Sharing out the kinetic energy in LiHeH⁵⁺ as a bent triatomic

Nuclei 1–3, of charges 3, 2, 1, are fixed in the xy plane with R₁₂ = 1.5, R₂₃ = 1.5 and an angle of 45° at 2, which the x axis bisects. An electron in ℝ³, at distances r₁, r₂, r₃ from them, has H = −½Δ − 3/r₁ − 2/r₂ − 1/r₃ in atomic units. How well do fragments of fewer than 3 nuclei bound its ground energy E from below?

Bounds are rounded outwards (lower ones down, upper ones up). Gaps, and the percentages of them closed, come from the printed bounds.

The point group is Cs, and no two sites are equivalent. The distances are
site | to 1 | to 2 | to 3
1 | 0 | 1.5 | 1.15
2 | 1.5 | 0 | 1.5
3 | 1.15 | 1.5 | 0

If H is an average of Hamiltonians with charges on fewer sites, E is at least the average of their ground energies, since H's ground state is a trial state for each of these fragments. Single atoms do best with charge 6 each and the weights 1/2, 1/3 and 1/6, which gives E ≥ −18. For more sites, a search with linear programs picks weights, and charges in steps of 0.5. Pairs are certified in spheroidal coordinates.

With all pairs:
−½Δ − 3/r₁ − 3/r₂ (sites 1.5 apart) ≥ −6.806, weight 2/3
−½Δ − 3/r₁ − 3/r₃ (sites 1.15 apart) ≥ −7.677, weight 1/3
The charges add up: (2/3)(3) + (1/3)(3) = 3 on {1}; (2/3)(3) = 2 on {2}; (1/3)(3) = 1 on {3}. So E ≥ −(2/3)(6.806) − (1/3)(7.677) ≥ −7.097.

All 3 nuclei together, with 12 Sturmian shells each, give −6.788 ≤ E ≤ −6.737 in 2.0 s. Gaps are measured from −6.737.
fragments | site sets tried | lower | gap/(−E) | previous gap closed | time
atoms | 3 | −18 | 167% | – | –
all pairs | 3 | −7.097 | 5.3% | 97% | 0.1 s

By weight, the chosen pairs are 1.38 apart, against 1.38 over all 3 pairs. Searching again without one pair takes −7.097 to −13.169 for {1,2} and −9.342 for {1,3}. The pair bound lets each fragment choose its own state, with these uncertified moments:
state | ⟨−½Δ⟩ | ⟨1/r⟩ at 1 | ⟨1/r⟩ at 2 | ⟨1/r⟩ at 3
{1,2}, charges 3, 3 | 3.93 | 1.79 | 1.79 | –
{1,3}, charges 3, 3 | 4.06 | 1.96 | – | 1.96
all 3 | 4.3 | 2.91 | 0.724 | 0.923

The nuclei repel by at least 7.946, so the −7.097 from all pairs, unlike the atoms' bound, puts this geometry above −4.5, the energy of Li²⁺ and 2 distant bare nuclei.